Glauber dynamics of a lattice gas on the triangular lattice with a site on every edge

Every site of the triangular lattice with a site on every edge (each corner site has 6 neighbours; each edge site has 2 neighbours) has a particle (●) or none (○). A configuration's weight has a factor 1/4 per bond with both ends occupied, 1/2 per particle on corner sites and 3/2 per particle on edge sites. At rate 1 each site is redrawn given the rest. Bound the generator's least nonzero decay rate Δ, for all large periodic systems whose sides are multiples of 6 cells.

All bounds and ranges are rounded outwards (lower limits down, upper ones up). The percentage width comes from the printed bounds.

Dobrushin's bound. A one-site difference between two coupled copies heals at rate 1. It spreads to a neighbour no faster than its influence, the total variation by which it changes that neighbour's law. So Δ ≥ 1 − Σ influence. Throughout, outside neighbours are treated as independent, even if shared or adjacent, which only adds cases. A site's law, as one neighbour (the partner) changes, with one row for each value of its odds:
other neighbours | odds ●:○ without the partner | P(●) if the partner is ●, ○ | influence (decimals rounded up)
corner site:
●●●●● | 1:2048 | 1/8193, 1/2049 | 0.00037
●●●●○ | 1:512 | 1/2049, 1/513 | 0.0015
●●●○○ | 1:128 | 1/513, 1/129 | 128/22059
●●○○○ | 1:32 | 1/129, 1/33 | 32/1419
●○○○○ | 1:8 | 1/33, 1/9 | 8/99
○○○○○ | 1:2 | 1/9, 1/3 | 2/9
edge site:
● | 3:8 | 3/35, 3/11 | 72/385
○ | 3:2 | 3/11, 3/5 | 18/55
Here weighting corner and edge sites 21:10 multiplies each term by the neighbour's weight over the site's, and 1 − max((20/7)·18/55, (21/5)·2/9) gives Δ ≥ 5/77.

Pairs. Minus the generator is a sum H of projectors hₓ = 1 − (conditional average over site x), which commute unless adjacent, so H² ≥ H + Σ{h,h′} over bonds. Also {h,h′} ≥ −c(th + h′/t) for any t > 0, with c the two sites' maximal correlation given the rest. The largest distinct values:
their odds without each other | joint weights | c²
1:32, 3:8 | [[3,32], [384,1024]] | 9216²/(35·1408·387·1056) = 0.00422
1:32, 3:2 | [[3,8], [384,256]] | 2304²/(11·640·387·264) = 0.00738
1:8, 3:8 | [[3,32], [96,256]] | 2304²/(35·352·99·288) = 64/4235
1:8, 3:2 | [[3,8], [96,64]] | 576²/(11·160·99·72) = 16/605
1:2, 3:8 | [[3,32], [24,64]] | 576²/(35·88·27·96) = 16/385
1:2, 3:2 | [[3,8], [24,16]] | 144²/(11·40·27·24) = 4/55
So c ≤ 0.2697. Then weighting corner and edge sites 19:11 multiplies each term by the neighbour's weight over the site's, and 1 − max((66/19)·0.2697, (38/11)·0.2697) gives Δ ≥ 0.0631.

The coefficient of h may depend on the other sites, which h leaves alone. An exact check shows {h,h′} + ah + a′h′ ≥ 0 with these a, listed by the site's odds without its partner, for partner ●, ○:
corner site: 1:2048 → 0.106, −0.009; 1:512 → 0.129, −0.01; 1:128 → 0.164, −0.01; 1:32 → 0.222, −0.005; 1:8 → 0.328, 0.021; 1:2 → 0.532, 0.106
edge site: 3:8 → 0.317, 0.331; 3:2 → 0.303, 0.317
Over its bonds, a site's a add up, for example, to −3·0.01 + 3·0.222 = 0.636 amid ●●●○○○ (corner); −4·0.005 + 2·0.328 = 0.636 amid ●●○○○○ (corner); 5·0.021 + 0.532 = 0.637 amid ●○○○○○ (corner); 6·0.106 = 0.636 amid ○○○○○○ (corner); 2·0.317 = 0.634 amid ●● (edge); 0.331 + 0.303 = 0.634 amid ●○ (edge); 2·0.317 = 0.634 amid ○○ (edge). The largest possible sum is 0.637, so Δ ≥ 0.363.

Clusters. A semidefinite program shares the products in H² among the bonds and the connected sets of k sites, so that each set's Σb{h,h′} + Σah is ≥ 0 for every boundary. Then Δ ≥ 1 − Σa, summed over the sets that contain a site.
k | shapes | boundary cases | Δ ≥ (each a constant) | Δ ≥ (each a depends on the neighbours) | unknowns in the latter | seconds
2 | 1 | 12 | 0.0658 | 0.366 | 16 | 0.03
3 | 2 | 48 | 0.244 | 0.460 | 54 | 0.09
4 | 2 | 88 | 0.371 | 0.521 | 84 | 0.7
5 | 4 | 259 | 0.441 | 0.574 | 158 | 14
Without the positive products of non-neighbours, k = 5 gives 0.404.

Upper bound. Δ ≤ ⟨H²⟩/⟨H⟩ for any test function. Take Σεₓuₓ, with u = 1, 0 on ●, ○ and ε alternating in sign, of size 4:1 on corner and edge sites. With dₓ = hₓuₓ, the ratio is 1 + 2Σ_bonds Re(ε*ε′)⟨dd′⟩/Σ_sites |ε|²⟨d²⟩. Each average lies between its extremes over all boundary conditions of a surrounding patch:
patch | ⟨d²⟩ corner | ⟨d²⟩ edge | ⟨dd′⟩ | Δ ≤
8 sites (0.02 s) | 0.0123 to 0.0691 | 0.225 to 0.24 | 0.0038 to 0.0211 | 0.901
10 sites (0.02 s) | 0.0123 to 0.0433 | 0.228 to 0.24 | 0.0039 to 0.0211 | 0.868
14 sites (0.04 s) | 0.0123 to 0.0194 | 0.234 to 0.239 | 0.0039 to 0.0162 | 0.818
20 sites (0.6 s) | 0.0123 to 0.015 | 0.2379 to 0.2389 | 0.004 to 0.00523 | 0.800
Per cell, the last is 1 + (−48·0.004)/(16·0.015 + 3·0.2389). So 0.574 ≤ Δ ≤ 0.800, a width of 28% of the upper bound.